Delsarte–Yudin bounds for 99 axes on ℝP¹⁰ with the Gaussian core exp(−5r²)

N = 99 undirected axes in ℝ¹¹ act as classical particles. Two at an angle θ have the distance r = sin θ. The energy E sums exp(−5r²) over all 4851 pairs, and E₀ is its minimum.

Bounds are rounded outwards (lower ones down, upper ones up). Gaps come from the printed bounds, and shares of the gap are rounded so that they add up.

With t = cos²θ, a pair has f(t) = exp(5t − 5). The zonal polynomials of ℝP¹⁰ are P₁ = (11t − 1)/10, P₂ = (65t² − 26t + 1)/40, P₃ = (323t³ − 255t² + 45t − 1)/112, P₄ = (7429t⁴ − 9044t³ + 3230t² − 340t + 5)/1280, … By the addition theorem, each structure factor S_k = 1 + (2/99) Σ_pairs P_k(t) is a sum of squares. For h = Σ c_k P_k,
E = 4900.5 c₀ − 49.5 h(1) + Σ_pairs (f − h) + 49.5 Σ_(k≥1) c_k S_k,
so E₀ ≥ 4900.5 c₀ − 49.5 h(1) if h ≤ f and c₁, c₂, … ≥ 0.

Where should h touch f? The uniform moments are ⟨t^j⟩ = 1/11, 3/143, 1/143, … If S₁ to S_m vanished, a particle's 98 partners would have Σ t^j = 99⟨t^j⟩ − 1 = 8, 14/13, −4/13, … up to j = m. Rule m, the Gauss or Radau quadrature for these sums, puts w partners at each root t of a polynomial. As f's derivatives are nonnegative, its Hermite interpolant there is an h ≤ f. Each has c_k ≥ 0, and proves E₀ ≥ 49.5 Σ w f. The last column is the rule's own 1 + Σ w P_(m+1)(t), which no real configuration can make negative. All entries are calculated from the unrounded t and w.
m | polynomial | t (w) | f(t) | lower bound | S_(m+1)
1 | 49t − 4 | 0.082 (98) | 0.01013 | 49.16 | −0.69
2 | t(52t − 7) | 0 (38.57), 0.135 (59.43) | 0.006738, 0.01321 | 51.719 | 1.3
At m = 3, 195t² + 182t − 17 has a root outside (0, 1). Rule 2 has S₄ = 1.1, S₅ = 0.84, S₆ = 1.1, S₇ = 0.93, S₈ = 1.0, and nothing negative up to k = 14, so by duality those degrees add nothing.

For an explicit h of degree 2, round the nodes to 0, 0.15, 0.15 (doubled where h is tangent). Calculated unrounded and shown to 6 decimals, f's divided differences are
order 0: 0.006738, 0.014264, 0.014264
order 1: 0.050175, 0.071321
order 2: 0.140973
h = 0.006738 + 0.050175t + 0.140973t(t − 0.15)
= 0.006738 + 0.029029t + 0.140973t²
= 0.012334 + 0.077653 P₁ + 0.086753 P₂.
Here f − h = t(t − 0.15)² f⁽³⁾(ξ)/6 ≥ 0, h(1) = 0.17674 and E₀ ≥ 51.69.

The best of 592 numerical descents has, numerically, 99 inequivalent sites, with t from 0 to 0.242. Its verified energy gives 51.719 ≤ E₀ ≤ 51.964. Random positions average 65.32, so the correlation energy (the amount that the upper bound saves) is 13.36. Relative to the correlation energy, the gap is 21% at degree 1 and 1.8% at 2.

Of the remaining gap of 0.245, Σ (f − h) supplies 90.1% (all shares are uncertified, and from unrounded values). Here the trial's pairs are assigned to the relaxed optimum's nearest shell in t:
r | partners, relaxed | partners, trial | share of gap
0.930 | 59.4 | 51.66 | 53.9%
1.000 | 38.6 | 46.34 | 36.2%
The S_k supply 9.9%. Forbidding P_k at degree 2 adds the last column to the relative gap. A 0 means zero within the solvers' tolerance.
k | c_k | relaxed S_k | trial S_k | share of gap | loss
1 | 0.0759 | 0 | 0.00011 | 0.2% | 143%
2 | 0.0822 | 0 | 0.0059 | 9.7% | 19%

No slack term can exceed the gap, so a ground state has every r ≥ 0.44 (by interval bounds on the last f − h; the trial's least is 0.870) and S₁ ≤ 0.245/(49.5c₁) ≤ 0.066.